A sum of squares for free fermions on the complete bipartite graph of 2 + 3 sites

The c are fermion operators, and n = c†c. There are N particles. Enclose the lowest eigenvalue E₀ of
  (a) H = −n₁ − n₂ − (c†₁c₃ + c†₁c₄ + c†₁c₅ + c†₂c₃ + c†₂c₄ + c†₂c₅ + h.c.); N = 2
  (b) H = −(c†₁c₃ + c†₁c₄ + c†₁c₅ + c†₂c₃ + c†₂c₄ + c†₂c₅ + h.c.); N = 2
  (c) H = n₁ + n₂ − (c†₁c₃ + c†₁c₄ + c†₁c₅ + c†₂c₃ + c†₂c₄ + c†₂c₅ + h.c.); N = 3

Bounds are rounded outwards (lower ones down, upper ones up). Unless stated otherwise, percentages come from the rounded numbers as printed.

(a) The aim is to write the energy as a constant plus squares A†A, whose means cannot be negative. H is unchanged by complex conjugation and the site permutations (3 4 5), (1 2) and (3 4). Average the ground state over the group that these generate, and write ≃ between operators that then have equal means. Then H ≃ −2n₁ − 12c†₁c₃. Take
  A₁ = 4c₁ + 5c₂ − 11c₃ − 3c₅
    A₁†A₁ = 16n₁ + 25n₂ + 121n₃ + 9n₅ + (20c†₁c₂ − 44c†₁c₃ − 12c†₁c₅ − 55c†₂c₃ − 15c†₂c₅ + 33c†₃c₅ + h.c.) ≃ 41n₁ + 130n₃ + 40c†₁c₂ − 252c†₁c₃ + 66c†₃c₄
  A₂ = 4c†₁ + 5c†₂ + 3c†₃ + 3c†₄ + 4c†₅
    A₂†A₂ = 75 − 16n₁ − 25n₂ − 9n₃ − 9n₄ − 16n₅ − (20c†₁c₂ + 12c†₁c₃ + 12c†₁c₄ + 16c†₁c₅ + 15c†₂c₃ + 15c†₂c₄ + 20c†₂c₅ + 9c†₃c₄ + 12c†₃c₅ + 12c†₄c₅ + h.c.) ≃ 75 − 41n₁ − 34n₃ − 40c†₁c₂ − 180c†₁c₃ − 66c†₃c₄
  (Σn − 2) ≃ −2 + 2n₁ + 3n₃, whose mean is 0
Let W = A₁†A₁ + A₂†A₂ − 36(Σn − 2), and compare it with the energy term by term:
operator | coefficient in W | in 36H
c†₁c₃ | −252 − 180 = −432 | −432
n₁ | 41 − 41 − 36·2 = −72 | −72
c†₁c₂ | 40 − 40 = 0 | 0
n₃ | 130 − 34 − 36·3 = −12 | 0
c†₃c₄ | 66 − 66 = 0 | 0
1 | 75 − 36·(−2) = 147 | 0
So 36H ≃ W − 147 + 12n₃. As ⟨W⟩ ≥ 0 and products of n's have means in [0, 1] and the other terms in [−½, ½], E₀ ≥ −49/12 ≥ −4.0834.

For an upper bound, take the state (unnormalized; a ket lists its sites' occupations, and its own creation operators stand in the order of those sites):
  3|11000⟩ + |10100⟩ + |10010⟩ + |10001⟩ − |01100⟩ − |01010⟩ − |01001⟩ on sites 1, 2, 3, 4 and 5, with ⟨c†₁c₃⟩ = ⟨c†₁c₄⟩ = ⟨c†₁c₅⟩ = ⟨c†₂c₃⟩ = ⟨c†₂c₄⟩ = ⟨c†₂c₅⟩ = 1/5, ⟨n₁⟩ = ⟨n₂⟩ = 4/5
This gives −12·(1/5) = −12/5 from the hopping and −2·(4/5) = −8/5 from the site terms. So ⟨H⟩ = −4.

Hence −4.0834 ≤ E₀ ≤ −4, a gap of 3.5% of the energy that the trial state gains by hopping (2.4). Numerically (uncertified) E₀ ≈ −4.0000, so the lower bound has all of the slack. Of the unrounded lower bound's slack in the ground state, in shares rounded to add up, the squares in turn hold 18%, 29%, and the leftover terms 53%.

(b) Average as before. Then H ≃ −12c†₁c₃. Take
  A₁ = 5c₁ + 5c₂ − 4c₃ − 4c₄ − 4c₅
    A₁†A₁ = 25n₁ + 25n₂ + 16n₃ + 16n₄ + 16n₅ + (25c†₁c₂ − 20c†₁c₃ − 20c†₁c₄ − 20c†₁c₅ − 20c†₂c₃ − 20c†₂c₄ − 20c†₂c₅ + 16c†₃c₄ + 16c†₃c₅ + 16c†₄c₅ + h.c.) ≃ 50n₁ + 48n₃ + 50c†₁c₂ − 240c†₁c₃ + 96c†₃c₄
  A₂ = 5c†₁ + 5c†₂ + 4c†₃ + 4c†₄ + 4c†₅
    A₂†A₂ = 98 − 25n₁ − 25n₂ − 16n₃ − 16n₄ − 16n₅ − (25c†₁c₂ + 20c†₁c₃ + 20c†₁c₄ + 20c†₁c₅ + 20c†₂c₃ + 20c†₂c₄ + 20c†₂c₅ + 16c†₃c₄ + 16c†₃c₅ + 16c†₄c₅ + h.c.) ≃ 98 − 50n₁ − 48n₃ − 50c†₁c₂ − 240c†₁c₃ − 96c†₃c₄
Let W = A₁†A₁ + A₂†A₂:
operator | in W | in 40H
c†₁c₃ | −240 − 240 = −480 | −480
n₁ | 50 − 50 = 0 | 0
c†₁c₂ | 50 − 50 = 0 | 0
n₃ | 48 − 48 = 0 | 0
c†₃c₄ | 96 − 96 = 0 | 0
1 | 98 | 0
So 40H ≃ W − 98. As ⟨W⟩ ≥ 0, E₀ ≥ −2.45.

For an upper bound, take the state:
  5|11000⟩ + 2|10100⟩ + 2|10010⟩ + 2|10001⟩ − 2|01100⟩ − 2|01010⟩ − 2|01001⟩ on sites 1, 2, 3, 4 and 5, with ⟨c†₁c₃⟩ = ⟨c†₁c₄⟩ = ⟨c†₁c₅⟩ = ⟨c†₂c₃⟩ = ⟨c†₂c₄⟩ = ⟨c†₂c₅⟩ = 10/49
This gives −12·(10/49) = −120/49 from the hopping. So ⟨H⟩ = −120/49 ≤ −2.4489.

Hence −2.45 ≤ E₀ ≤ −2.4489, a gap of 0.045% of the energy that the trial state gains by hopping (2.449). Numerically E₀ ≈ −2.44949, so the upper bound has 54% of the slack. The squares hold 50%, 50%.

(c) Average as before. Then H ≃ 2n₁ − 12c†₁c₃. Take
  A₁ = 5c₁ + 4c₂ − 3c₃ − 3c₄ − 4c₅
    A₁†A₁ = 25n₁ + 16n₂ + 9n₃ + 9n₄ + 16n₅ + (20c†₁c₂ − 15c†₁c₃ − 15c†₁c₄ − 20c†₁c₅ − 12c†₂c₃ − 12c†₂c₄ − 16c†₂c₅ + 9c†₃c₄ + 12c†₃c₅ + 12c†₄c₅ + h.c.) ≃ 41n₁ + 34n₃ + 40c†₁c₂ − 180c†₁c₃ + 66c†₃c₄
  A₂ = 4c†₁ + 5c†₂ + 3c†₃ + 11c†₅
    A₂†A₂ = 171 − 16n₁ − 25n₂ − 9n₃ − 121n₅ − (20c†₁c₂ + 12c†₁c₃ + 44c†₁c₅ + 15c†₂c₃ + 55c†₂c₅ + 33c†₃c₅ + h.c.) ≃ 171 − 41n₁ − 130n₃ − 40c†₁c₂ − 252c†₁c₃ − 66c†₃c₄
  (Σn − 3) ≃ −3 + 2n₁ + 3n₃, whose mean is 0
Let W = A₁†A₁ + A₂†A₂ + 32(Σn − 3):
operator | in W | in 36H
c†₁c₃ | −180 − 252 = −432 | −432
n₁ | 41 − 41 + 32·2 = 64 | 72
c†₁c₂ | 40 − 40 = 0 | 0
n₃ | 34 − 130 + 32·3 = 0 | 0
c†₃c₄ | 66 − 66 = 0 | 0
1 | 171 + 32·(−3) = 75 | 0
So 36H ≃ W − 75 + 8n₁. Thus E₀ ≥ −25/12 ≥ −2.0834.

For an upper bound, take the state:
  |10110⟩ − |10101⟩ + |10011⟩ + |01110⟩ − |01101⟩ + |01011⟩ + 3|00111⟩ on sites 1, 2, 3, 4 and 5, with ⟨c†₁c₃⟩ = ⟨c†₁c₄⟩ = ⟨c†₁c₅⟩ = ⟨c†₂c₃⟩ = ⟨c†₂c₄⟩ = ⟨c†₂c₅⟩ = ⟨n₁⟩ = ⟨n₂⟩ = 1/5
This gives −12·(1/5) = −12/5 from the hopping and 2·(1/5) = 2/5 from the site terms. So ⟨H⟩ = −2.

Hence −2.0834 ≤ E₀ ≤ −2, a gap of 3.5% of the energy that the trial state gains by hopping (2.4). Numerically E₀ ≈ −2.0000, so the lower bound has all of the slack. The squares hold 29%, 18%, and the leftover terms 53%.